Weighted cluster bounds for the spinless t–V model on a chain with four-rings and four sites per cell at n = 1/2

Spinless fermions move on an infinite one-dimensional lattice with sites A, B, C and D in each cell. Each cell's bonds, with the far end's cell offset in brackets, are of five types:
  α: A–B, C–D
  β: A–C
  γ: B–D
  δ: A–B(1), D–C(1)
  ζ: B–D(1)
Coordination numbers are 3 for A and C, and 4 for B and D.

  H = Σ_bonds [−t T_ij + V q_i q_j],

with T_ij = c†_i c_j + h.c. and q_i = n_i − ½. Here t = 1 and V = 1.5. There are n = 1/2 fermions per site, or 2 per cell, and e is the ground-state energy per site. How well do clusters of 2 to 14 sites bound e from below?

Bounds are rounded outwards (lower ones down, upper ones up). Unless stated otherwise, gaps and percentages come from the printed numbers.

Single bonds. First write H as a sum of two-site operators h.
  α, 2 per cell (1 = A, 2 = B): h = −T_12 + 1.5 q_1 q_2. With N = 0 to 2 fermions the lowest levels are 0.375, −1.375 and 0.375.
  β, 1 per cell (1 = A, 2 = C): the same h as α.
  γ, 1 per cell (1 = B, 2 = D): the same h as α.
  δ, 2 per cell (1 = A, 2 = B): the same h as α.
  ζ, 1 per cell (1 = B, 2 = D): the same h as α.
The minima add, so e ≥ [2 × (−1.375) − 1.375 − 1.375 + 2 × (−1.375) − 1.375]/4 ≥ −2.4063.

Upper bounds come from trial states. Uncorrelated sites, filled at random, have energy 0. A Hartree–Fock state (densities that differ by up to 0.71 on equivalent sites) gives e ≤ −1.0223. Matrix-product states of bond dimension 16 and 40 give e ≤ −1.0294 and −1.0305. A gap is the distance from a lower bound to −1.0305, relative to the energy 1.0305 gained over the uncorrelated sites.

Anderson's clusters. Averaging a ground state over the lattice's symmetries keeps its energy and gives equivalent terms equal means. The equivalent sites are A ~ C and B ~ D. So if a cluster operator h has the same total coefficient, for each type of term, as one cell of H, then 4e = ⟨h⟩, which is at least the lowest level λ of h over all sectors of particle number. Particle–hole symmetry makes a chemical potential unnecessary. A cluster's means refer to the lowest state of h, or to a mixture if there are several. Several clusters (I, II, …) may share h, and then their λ add. In equal sharing, each of them counts once for every symmetric copy that it has per cell. The table gives the lower bound on e when each total is shared equally, and when the shares are optimized. Sites are named by position, so B1 is site B of cell 1.
row | sites | shape | bonds | largest sector | equal weights | optimized | gap | seconds
(a) | A0 B0 D0; A0 C0 B1; A0 B0 D1 | path; path; path | 1α 1γ; 1β 1δ; 1α 1ζ | 3 | −1.6609 | −1.6609 | 61% | <0.1
(b) | A0 B0 C0; A0 B1 D1; A0 B0 D1 | path; path; path | 1α 1β; 1γ 1δ; 1α 1ζ | 3 | −1.6609 | −1.6609 | 61% | <0.1
(c) | A0 B0 B1 D1; A0 B0 C0 D0 | 4-ring; 4-ring | 1α 1γ 1δ 1ζ; 2α 1β 1γ | 6 | −1.5222 | −1.4309 | 39% | <0.1
(d) | A0 B0 B1 D1; A0 B0 C0 B1 | 4-ring; star | 1α 1γ 1δ 1ζ; 1α 1β 1δ | 6 | −1.2872 | −1.2837 | 25% | <0.1
(e) | A0 B0 C0 B1 D1 | 4-ring, one dangling site | 1α 1β 1γ 1δ 1ζ | 10 | −1.2297 | −1.2297 | 19% | <0.1
(f) | A0 B0 C0 D0 C1 D1 | two 4-rings | 3α 1β 1γ 1δ 1ζ | 20 | −1.4415 | −1.4170 | 38% | <0.1
(g) | A0 A1 B1 C1 D1 D2 | 4-ring, two dangling sites | 2α 1β 1γ 1δ 1ζ | 20 | −1.2901 | −1.2504 | 21% | <0.1
(h) | A0 B0 C0 D0 B1 C1 D1 | three 4-rings | 3α 1β 2γ 2δ 1ζ | 35 | −1.2506 | −1.1931 | 16% | 0.1
(i) | A0 A1 B1 C1 D1 B2 D2 | two 4-rings, one dangling site | 2α 1β 2γ 2δ 1ζ | 35 | −1.2681 | −1.1625 | 13% | 0.1
(j) | A0 B0 C0 D0 A1 B1 C1 D1 | four 4-rings | 4α 2β 2γ 2δ 1ζ | 70 | −1.2765 | −1.1908 | 16% | <0.1
(k) | A0 D0 A1 B1 C1 D1 B2 D2 | two 4-rings, two dangling sites | 2α 1β 2γ 3δ 1ζ | 70 | −1.1743 | −1.1350 | 10% | 0.2
(l) | A0 B0 C0 D0 A1 B1 C1 D1 C2 | four 4-rings, one dangling site | 4α 2β 2γ 3δ 1ζ | 126 | −1.1841 | −1.1251 | 9.2% | 0.3
(m) | A0 B0 D0 A1 B1 C1 D1 B2 C2 D2 | five 4-rings | 4α 1β 3γ 4δ 2ζ | 252 | −1.1691 | −1.0858 | 5.4% | 0.3
(n) | A0 B0 C0 D0 A1 B1 C1 D1 C2 D2 | five 4-rings | 5α 2β 2γ 3δ 2ζ | 252 | −1.1551 | −1.1022 | 7.0% | 0.7
(o) | A0 B0 C0 D0 A1 B1 C1 D1 A2 B2 C2 D2 | seven 4-rings | 6α 3β 3γ 4δ 2ζ | 924 | −1.1282 | −1.0671 | 3.6% | 1
(p) | A0 B0 D0 A1 B1 C1 D1 A2 B2 C2 D2 B3 C3 D3 | eight 4-rings | 6α 2β 4γ 6δ 3ζ | 3432 | −1.1153 | −1.0547 | 2.3% | 6
(q) | A0 B0 C0 D0 A1 B1 C1 D1 A2 B2 C2 D2 C3 D3 | eight 4-rings | 7α 3β 3γ 5δ 3ζ | 3432 | −1.1126 | −1.0605 | 2.9% | 16
With equal weights (f), (g), (h), (i), (j) and (l) each lose to some smaller cluster. Optimized, (m) with 10 sites beats every equal-weight row. At equal size, optimized (g) beats (f), (i) beats (h) and (k) beats (j) despite having fewer bonds.

Number the sites as listed, from 1. Row (c) has bonds α 12, γ 34, δ 13, ζ 24 in I and α 12 34, β 13, γ 24 in II. Its optimized weights round to
  h on I = −1.65 T_12 − 0.97 T_34 − 2 T_13 − T_24 + 1.39 q_1 q_2 + 1.69 q_3 q_4 + 3 q_1 q_3 + 1.5 q_2 q_4.
  h on II = −0.35(T_12 + T_34)/2 − T_13 − 0.03 T_24 + 1.61(q_1 q_2 + q_3 q_4)/2 + 1.5 q_1 q_3 − 0.19 q_2 q_4.
With 0, 1, 2, … fermions the lowest levels are about 1.89, −3.10, −4.285, −3.10, 1.89 on I; 0.73, −1.439, −1.441, −1.439, 0.73 on II. The proved minima give e ≥ [−4.2849 − 1.4406]/4 ≥ −1.4314. A separate certificate, not shown, has less rounded coefficients, and its own minima over all particle numbers give −1.4309.

Row (d) has bonds α 12, γ 34, δ 13, ζ 24 in I and α 12, β 13, δ 14 in II. Its optimized weights round to
  h on I = −1.1 T_12 − T_34 − 1.1 T_13 − T_24 + 1.11 q_1 q_2 + 1.5 q_3 q_4 + 1.11 q_1 q_3 + 1.5 q_2 q_4.
  h on II = −0.9 T_12 − T_13 − 0.9 T_14 + 1.89 q_1 q_2 + 1.5 q_1 q_3 + 1.89 q_1 q_4.
The levels are about 1.30, −2.10, −2.854, −2.10, 1.30 on I; 1.32, −2.281, −2.06, −2.281, 1.32 on II. The proved minima give e ≥ [−2.8539 − 2.2808]/4 ≥ −1.2837.

Row (g) has bonds α 23 45, β 24, γ 35, δ 13, ζ 36. Its optimized weights round to
  h = −1.43 T_23 − 0.57 T_45 − T_24 − T_35 − 2 T_13 − T_36 + 2.9 q_2 q_3 + 0.1 q_4 q_5 + 1.5 q_2 q_4 + 1.5 q_3 q_5 + 3 q_1 q_3 + 1.5 q_3 q_6.
The levels are about 2.62, −3.59, −5.001, −4.84, −5.001, −3.59, 2.62. The proved minimum gives e ≥ −5.0013/4 ≥ −1.2504.

Row (l) has bonds α 12 34 56 78, β 13 57, γ 24 68, δ 16 47 89, ζ 28. In its certificate, h is the sum over rows of the coefficient times the average of the operators.
operators | equal share | mean at equal shares (uncertified) | optimized coefficient, rounded
T_ij on α bonds, total −2:
  T_12 | 1/4 | 0.24 | −0.87
  T_34 | 1/4 | 0.54 | −0.22
  T_56 | 1/4 | 0.60 | −0.18
  T_78 | 1/4 | 0.15 | −0.73
T_ij on β bonds, total −1:
  T_13 | 1/2 | 0.54 | −0.71
  T_57 | 1/2 | 0.60 | −0.29
T_ij on γ bonds, total −1:
  T_24 | 1/2 | 0.24 | −0.31
  T_68 | 1/2 | 0.15 | −0.69
T_ij on δ bonds, total −2:
  T_16 | 1/3 | 0.61 | −0.85
  T_47 | 1/3 | 0.61 | −0.33
  T_89 | 1/3 | 0.55 | −0.82
q_i q_j on α bonds, total 3:
  q_1 q_2 | 1/4 | −0.08 | 1.52
  q_3 q_4 | 1/4 | −0.14 | −0.06
  q_5 q_6 | 1/4 | −0.15 | −0.49
  q_7 q_8 | 1/4 | −0.07 | 2.03
q_i q_j on β bonds, total 1.5:
  q_1 q_3 | 1/2 | −0.14 | 1.35
  q_5 q_7 | 1/2 | −0.15 | 0.15
q_i q_j on γ bonds, total 1.5:
  q_2 q_4 | 1/2 | −0.08 | −0.06
  q_6 q_8 | 1/2 | −0.07 | 1.56
q_i q_j on δ bonds, total 3:
  q_1 q_6 | 1/3 | −0.15 | 1.43
  q_4 q_7 | 1/3 | −0.15 | 0.77
  q_8 q_9 | 1/3 | −0.14 | 0.8
The terms that leave no choice add −T_28 + 1.5 q_2 q_8.
The levels are about 2.62, −1.49, −4.02, −4.505, −4.500, −4.500, −4.505, −4.02, −1.49, 2.62. The proved minimum gives e ≥ −4.5047/4 ≥ −1.1262. A separate certificate with less rounded coefficients gives −1.1251. Equal weights let ⟨T_56⟩ exceed ⟨T_78⟩ by 0.45, and the optimum brings both to about 0.39.

Reweighting (l) gains 0.0590, or 38% of its gap at equal weights. By the unrounded bounds of separate runs, reweighting only T_ij gives 70% of that gain and only q_i q_j gives 56%.

The gap 0.0946 of (l) splits among the terms of H by the difference of their uncertified means:
term | coefficient per site | mean in the bound | in the best trial state | part of the gap
T_ij on α bonds | −0.5 | 0.3859 | 0.3721 | 0.0069
T_ij on β bonds | −0.25 | 0.5475 | 0.4568 | 0.0227
T_ij on γ bonds | −0.25 | 0.2650 | 0.2531 | 0.0030
T_ij on δ bonds | −0.5 | 0.5400 | 0.4115 | 0.0643
T_ij on ζ bonds | −0.25 | 0.4455 | 0.2994 | 0.0365
q_i q_j on α bonds | 0.75 | −0.1199 | −0.1468 | −0.0202
q_i q_j on β bonds | 0.375 | −0.1505 | −0.1577 | −0.0027
q_i q_j on γ bonds | 0.375 | −0.1049 | −0.1348 | −0.0112
q_i q_j on δ bonds | 0.75 | −0.1498 | −0.1529 | −0.0023
q_i q_j on ζ bonds | 0.375 | −0.1323 | −0.1386 | −0.0024

Result: −1.0547 ≤ e ≤ −1.0305, a gap of 2.3%. The lower bound comes from row (p), by a separate certificate that is not shown.